Casimir bounds for a Heisenberg magnet in a field on a graph of six sites and seven bonds

Site i has spin sᵢ and spin vector Sᵢ (ħ = 1). Enclose the lowest eigenvalue E₀ of
  H = S₁·S₂ + S₁·S₃ + S₁·S₄ + 4S₂·S₅ + 4S₃·S₅ + 4S₄·S₅ + 4S₅·S₆ − 5Σᵢ Sᵢᶻ, with all spins 1

Bounds are rounded outwards (lower ones down, upper ones up). Percentages come from the rounded numbers as printed.

Giving each term its own lowest eigenvalue, E₀ ≥ −68. Larger blocks can do better, and the addition of angular momenta solves some of them.

If the spins of two groups of sites add up to p ≥ q, the scalar product of their spin vectors is at least −q(p + 1). Two groups of sites whose spins add up to p and q have, at total spin S, a scalar product of at least [S(S+1) − p(p+1) − q(q+1)]/2. When a block's field μ equals one of its allowed values of S, S(S+1)/2 − μS is least there. Allowing single bonds to take shares of the field, write H as the sum of the left sides in
  3(−S₂ᶻ) ≥ −3
  2(−S₃ᶻ) ≥ −2
  5(−S₆ᶻ) ≥ −5
  S₁·S₂ − 2(S₁ + S₂)ᶻ ≥ (6 − 2·2)/2 − 4 = −3
  S₁·S₃ − 2(S₁ + S₃)ᶻ ≥ −3
  S₁·S₄ − (S₁ + S₄)ᶻ ≥ (2 − 2·2)/2 − 1 = −2
  4S₂·S₅ ≥ −4·1·2 = −8
  3S₃·S₅ ≥ −3·1·2 = −6
  S₃·S₅ − (S₃ + S₅)ᶻ ≥ −2
  4[S₄·S₅ − (S₄ + S₅)ᶻ] ≥ 4[(2 − 2·2)/2 − 1] = −8
  4S₅·S₆ ≥ −8
The shared terms add up: −3 − 1·2 = −5 for S₂ᶻ; −2 − 1·2 − 1 = −5 for S₃ᶻ; −1·2 − 1·2 − 1 = −5 for S₁ᶻ; −1 − 4 = −5 for S₄ᶻ, S₅ᶻ; 3 + 1 = 4 for S₃·S₅. So E₀ ≥ −50.

Allowing stars (a site with some of its neighbours), write H as the sum of the left sides in
  (4/9)[S₁·S₂ − 2(S₁ + S₂)ᶻ] ≥ (4/9)[(6 − 2·2)/2 − 4] = −4/3
  (5/9)[S₁·S₃ − 2(S₁ + S₃)ᶻ] ≥ (5/9)[(6 − 2·2)/2 − 4] = −5/3
  (5/9)[S₁·(S₂ + S₄) − 3(S₁ + S₂ + S₄)ᶻ] ≥ (5/9)[(12 − 2 − 6)/2 − 9] = −35/9
  (4/9)[S₁·(S₃ + S₄) − 3(S₁ + S₃ + S₄)ᶻ] ≥ (4/9)[(12 − 2 − 6)/2 − 9] = −28/9
  (7/18)[S₅·(S₂ + S₆) − 2(S₂ + S₅ + S₆)ᶻ] ≥ (7/18)[(6 − 2 − 6)/2 − 4] = −35/18
  (5/18)[S₅·(S₃ + S₆) − 2(S₃ + S₅ + S₆)ᶻ] ≥ (5/18)[(6 − 2 − 6)/2 − 4] = −25/18
  (5/6)[S₅·(S₄ + S₆) − 2(S₄ + S₅ + S₆)ᶻ] ≥ (5/6)[(6 − 2 − 6)/2 − 4] = −25/6
  (11/9)S₅·(S₂ + S₃ + S₄) ≥ −(11/9)·1·4 = −44/9
  (5/9)[S₅·(S₂ + S₃ + S₆) − 3(S₂ + S₃ + S₅ + S₆)ᶻ] ≥ (5/9)[(12 − 2 − 12)/2 − 9] = −50/9
  (1/9)[S₅·(S₃ + S₄ + S₆) − 3(S₃ + S₄ + S₅ + S₆)ᶻ] ≥ (1/9)[(12 − 2 − 12)/2 − 9] = −10/9
  (11/6)S₅·(S₂ + S₃ + S₄ + S₆) ≥ −(11/6)·1·5 = −55/6
Here 4/9 + 5/9 = 1 for S₁·S₂; −(4/9)·2 − (5/9)·2 − (5/9)·3 − (4/9)·3 = −5 for S₁ᶻ; −(4/9)·2 − (5/9)·3 − (7/18)·2 − (5/9)·3 = −5 for S₂ᶻ; 5/9 + 4/9 = 1 for S₁·S₃, S₁·S₄; −(5/9)·2 − (4/9)·3 − (5/18)·2 − (5/9)·3 − (1/9)·3 = −5 for S₃ᶻ; −(5/9)·3 − (4/9)·3 − (5/6)·2 − (1/9)·3 = −5 for S₄ᶻ; 7/18 + 11/9 + 5/9 + 11/6 = 4 for S₂·S₅; 7/18 + 5/18 + 5/6 + 5/9 + 1/9 + 11/6 = 4 for S₅·S₆; −(7/18)·2 − (5/18)·2 − (5/6)·2 − (5/9)·3 − (1/9)·3 = −5 for S₅ᶻ, S₆ᶻ; 5/18 + 11/9 + 5/9 + 1/9 + 11/6 = 4 for S₃·S₅; 5/6 + 11/9 + 1/9 + 11/6 = 4 for S₄·S₅. So E₀ ≥ −344/9 ≥ −38.2223.

Allowing bipartite blocks (two groups with every bond between them), write H as the sum of the left sides in
  −S₆ᶻ ≥ −1
  (2/3)[S₁·S₂ − 2(S₁ + S₂)ᶻ] ≥ (2/3)[(6 − 2·2)/2 − 4] = −2
  (2/3)[S₁·S₃ − 2(S₁ + S₃)ᶻ] ≥ −2
  (2/3)[S₁·S₄ − 2(S₁ + S₄)ᶻ] ≥ −2
  (1/9)S₅·(S₂ + S₃ + S₄) ≥ −(1/9)·1·4 = −4/9
  (4/9)[S₅·(S₂ + S₃ + S₆) − 3(S₂ + S₃ + S₅ + S₆)ᶻ] ≥ (4/9)[(12 − 2 − 12)/2 − 9] = −40/9
  (4/9)[S₅·(S₂ + S₄ + S₆) − 3(S₂ + S₄ + S₅ + S₆)ᶻ] ≥ −40/9
  (4/9)[S₅·(S₃ + S₄ + S₆) − 3(S₃ + S₄ + S₅ + S₆)ᶻ] ≥ −40/9
  (8/3)S₅·(S₂ + S₃ + S₄ + S₆) ≥ −(8/3)·1·5 = −40/3
  (1/3)[(S₁ + S₅)·(S₂ + S₃ + S₄) − 3(S₁ + S₂ + S₃ + S₄ + S₅)ᶻ] ≥ (1/3)[(12 − 6 − 12)/2 − 9] = −4
Here −1 − (4/9)·3 − (4/9)·3 − (4/9)·3 = −5 for S₆ᶻ; 2/3 + 1/3 = 1 for S₁·S₂, S₁·S₃, S₁·S₄; −(2/3)·2 − (2/3)·2 − (2/3)·2 − (1/3)·3 = −5 for S₁ᶻ; −(2/3)·2 − (4/9)·3 − (4/9)·3 − (1/3)·3 = −5 for S₂ᶻ, S₃ᶻ, S₄ᶻ; 1/9 + 4/9 + 4/9 + 8/3 + 1/3 = 4 for S₂·S₅, S₃·S₅, S₄·S₅; 4/9 + 4/9 + 4/9 + 8/3 = 4 for S₅·S₆; −(4/9)·3 − (4/9)·3 − (4/9)·3 − (1/3)·3 = −5 for S₅ᶻ. So E₀ ≥ −343/9 ≥ −38.1112.

For an upper bound, take the state with
  S₂ + S₃ + S₄ + S₆ (spin 4) and S₅ coupled to spin 3 up, with scalar product −5 and ⟨S₂ᶻ⟩ = ⟨S₃ᶻ⟩ = ⟨S₄ᶻ⟩ = ⟨S₆ᶻ⟩ = 15/16, ⟨S₅ᶻ⟩ = −3/4
  S₁ᶻ = 1
In a group of sites at its largest spin p, Sᵢ acts as sᵢ/p times the group's spin, and an inner bond gives sᵢsⱼ. The moments follow from a rule: if spins p and q are coupled to total spin S with Sᶻ = S, the first has the mean z component [S(S+1) + p(p+1) − q(q+1)]/(2S + 2). A bond between separate factors of the state gives ⟨Sᵢᶻ⟩⟨Sⱼᶻ⟩. This gives ⟨H⟩ = 15/16 + 15/16 + 15/16 + 4·(−5/4) + 4·(−5/4) + 4·(−5/4) + 4·(−5/4) − 5·4 = −595/16 = −37.1875.

Hence −38.1112 ≤ E₀ ≤ −37.1875, a gap of 2.5% of the trial energy's depth below the spectrum's mean (at 0). Numerically (uncertified) E₀ ≈ −37.2469, so the lower bound has 94% of the slack.